Quantum Max Cut on a ring of 6 with a dangling site on each vertex, with weights

On 12 qubits, hᵢⱼ = (1 − SWAPᵢⱼ)/2 projects on a singlet. Bound the top eigenvalue λ of Σ w hᵢⱼ over the 12 edges:
w = 2 on 1–2, 1–6, 2–3, 3–4, 4–5, 5–6
w = 1 on 1–7, 2–8, 3–9, 4–10, 5–11, 6–12

Bounds are rounded outwards (lower ones down, upper ones up). Percentages come from the printed bounds, and the share of λ that the matching achieves is rounded down.

Any state's score bounds λ from below. A maximum cut, {1,3,5,8,10,12} | {2,4,6,7,9,11}, takes every edge, and scores 18/2 as a product state. Singlets on the matching 1–6, 2–3, 4–5 leave 1/4 on the other edges, and score 6 + 12/4 = 9.

From above, a star of d edges has Σh ≤ (d+1)/2, so the positive parts of 2⟨h⟩ − 1 form a fractional matching. Its dual, yᵢ + yⱼ ≥ w with y = 1 on {1…6} (0 elsewhere), gives λ ≤ (18 + 6)/2 = 12.

Squares of Hermitian operators are nonnegative, and expand by h² = h and {hᵢⱼ, hᵢₖ} = (hᵢⱼ + hᵢₖ − hⱼₖ)/2. Images are under the 12 symmetries generated by (2 6)(3 5)(8 12)(9 11) and (1 2 3 4 5 6)(7 8 9 10 11 12).
  (2 − (h₁,₂ + h₁,₆ + h₁,₇))² = 4 − 2(h₁,₂ + h₁,₆ + h₁,₇) − 0.5(h₂,₆ + h₂,₇ + h₆,₇), weight 1, 6 images
The weighted sum is ≥ 0, with constant 6×4 = 24. Dropping non-edges, each coefficient of −h should reach 2w:
  1–2, 1–6, 2–3, 3–4, 4–5, 5–6: 2×2 = 4
  1–7, 2–8, 3–9, 4–10, 5–11, 6–12: 2
So λ ≤ 24/2 = 12.

Diagonalization certifies 11.5317 ≤ λ ≤ 11.5318. Measured from the lower end, the stars are 4.1% off and these squares 4.1%. At level k of a hierarchy, a semidefinite program finds the best sum of squares of degree-k polynomials in Paulis or swaps:
  Pauli level 1 (10 moments): λ ≤ 18.0001, 56% off
  swap level 1 (160 moments): λ ≤ 11.6810, 1.3% off
  Pauli level 2 (160 moments, 0.2 s): λ ≤ 11.6058, 0.64% off
  swap level 1 plus products of two edges (333 moments, 0.3 s): λ ≤ 11.5386, 0.060% off

Uncertified ⟨h⟩ at swap level 1 (in brackets, the top eigenstate), for one edge of each symmetry class: 0.64 (0.62) on 1–2, 0.67 (0.68) on 1–7.

Total spin 6 scores 0. For each lower total spin S, the top eigenvalue, and its bound from swap level 1 with ⟨hS²⟩ = S(S+1)⟨h⟩ imposed:
  S = 5, irrep [11,1], dimension 12 − 1 = 11: x/2 ≈ 4.562, where x² − 10x + 8 = 0; bound 4.562
  S = 4, irrep [10,2], dimension 66 − 12 = 54: 8.376; bound 8.544
  S = 3, irrep [9,3], dimension 220 − 66 = 154: 10.440; bound 10.702
  S = 2, irrep [8,4], dimension 495 − 220 = 275: 11.007; bound 11.352
  S = 1, irrep [7,5], dimension 792 − 495 = 297: 11.346; bound 11.581
  S = 0, irrep [6,6], dimension 924 − 792 = 132: 11.532; bound 11.681
Only S = 0 and 1 have bounds reaching λ.

By the printed squares alone, the matching achieves 9/12 ≥ 75.0% of λ.